Bazley's bounds for two electrons on a 4-sphere

Two electrons on the surface of a 4-sphere in ℝ⁵ have H = −½(∇₁² + ∇₂²) + V, with V = 1/r along the chord r, for unit radius. For a radius of 1 bohr the energy is E hartree. E is the second level of symmetry ¹D°, whose states are functions of r times (x₁y₂ − x₂y₁)(z₁ − z₂) + (x₁z₂ − x₂z₁)(y₁ − y₂).

Bounds are rounded outwards (lower ones down, upper ones up). Gaps come from the printed numbers.

Write the state as f(r) times the free state with orbital momenta 1 and 2. On f, H = 7 + K + V, and means ⟨…⟩ have the weight r⁷(4 − r²)² on [0, 2]. Here Krᵏ = ¼k(k + 12) rᵏ − k(k + 6) rᵏ⁻², so Kr² = −16 + 7r² and Kr⁴ = −40r² + 16r⁴. ⟨Krᵏ⟩ = 0 and ⟨r⟩ = 640/429 give ⟨r⁻¹⟩ = 160/231, ⟨r²⟩ = 16/7, ⟨r³⟩ = 512/143, ⟨r⁴⟩ = 40/7, ⟨r⁵⟩ = 2048/221, ⟨r⁶⟩ = 320/21, ⟨r⁷⟩ = 8192/323, ⟨r⁸⟩ = 128/3 and ⟨r⁹⟩ = 163840/2261.

K has eigenfunctions f₀ = 1, f₁ = 1 − (7/16)r² and f₂ = 1 − r² + (9/40)r⁴, at 0, 7 and 16, and ⟨f₁²⟩ = ⟨1 − (7/8)r² + (49/256)r⁴⟩ = 1 − 2 + 35/32 = 3/32 and ⟨f₂²⟩ = ⟨1 − 2r² + (29/20)r⁴ − (9/20)r⁶ + (81/1600)r⁸⟩ = 1 − 32/7 + 58/7 − 48/7 + 54/25 = 3/175. If P projects on the first n, Schwarz's inequality gives Bazley's V ≥ P(PV⁻¹P)⁻¹P. K plus this smaller operator is an n × n matrix with all other levels untouched, so its levels are lower bounds. V⁻¹ = r needs
⟨f₀|r|f₀⟩ = ⟨r⟩ = 640/429
⟨f₀|r|f₁⟩ = ⟨r − (7/16)r³⟩ = 640/429 − 224/143 = −32/429
⟨f₁|r|f₁⟩ = ⟨r − (7/8)r³ + (49/256)r⁵⟩ = 640/429 − 448/143 + 392/221 = 88/663
⟨f₀|r|f₂⟩ = ⟨r − r³ + (9/40)r⁵⟩ = 640/429 − 512/143 + 2304/1105 = −128/36465
⟨f₁|r|f₂⟩ = ⟨r − (23/16)r³ + (53/80)r⁵ − (63/640)r⁷⟩ = 640/429 − 736/143 + 6784/1105 − 4032/1615 = −1696/138567
⟨f₂|r|f₂⟩ = ⟨r − 2r³ + (29/20)r⁵ − (9/20)r⁷ + (81/1600)r⁹⟩ = 640/429 − 1024/143 + 14848/1105 − 18432/1615 + 41472/11305 = 6016/255255.
Normalized, V⁻¹ ≈ [[1.492, −0.2436, −0.02681], [−0.2436, 1.416, −0.3053], [−0.02681, −0.3053, 1.375]], which is inverted before rounding.
For n = 2, inverting and adding K gives [[0.6897, 0.1187], [0.1187, 7.7267]], with second eigenvalue 4.2082 + √(3.5185² + 0.1187²) ≈ 7.729 < 16, so E − 7 ≥ 7.728.
For n = 3, inverting and adding K gives [[0.692, 0.128, 0.042], [0.128, 7.766, 0.173], [0.042, 0.173, 16.766]], with second eigenvalue 7.765 < 27, so E − 7 ≥ 7.764.

From above, ⟨1/r − (7/16)r⟩ = 160/231 − 280/429 = 40/1001 and ⟨1/r − (7/8)r + (49/256)r³⟩ = 160/231 − 560/429 + 98/143 = 218/3003 give the Ritz matrix [[0.6926, 0.1305], [0.1305, 7.7743]], with second eigenvalue 4.23345 + √(3.54085² + 0.1305²) ≈ 7.777. Here are the bounds on E − 7, with gaps relative to V's shift of this level, about 0.772.
n | lower | upper | gap
2 | 7.728 | 7.777 | 6.3%
3 | 7.7645 | 7.7724 | 1.0%
4 | 7.7700 | 7.7721 | 0.27%
8 | 7.771929 | 7.771989 | 0.0078%
16 | 7.7719862 | 7.7719874 | 0.00016%
32 | 7.771987290 | 7.771987305 | 1.9×10⁻⁶%
Even functions miss the cusp f′(0)/f(0) = 1/7. Inner projections and Rayleigh–Ritz on 6 powers of r, odd ones included (20 ms), give 7.7719873029 ≤ E − 7 ≤ 7.7719873041. Altogether 14.7719873029 ≤ E ≤ 14.7719873041.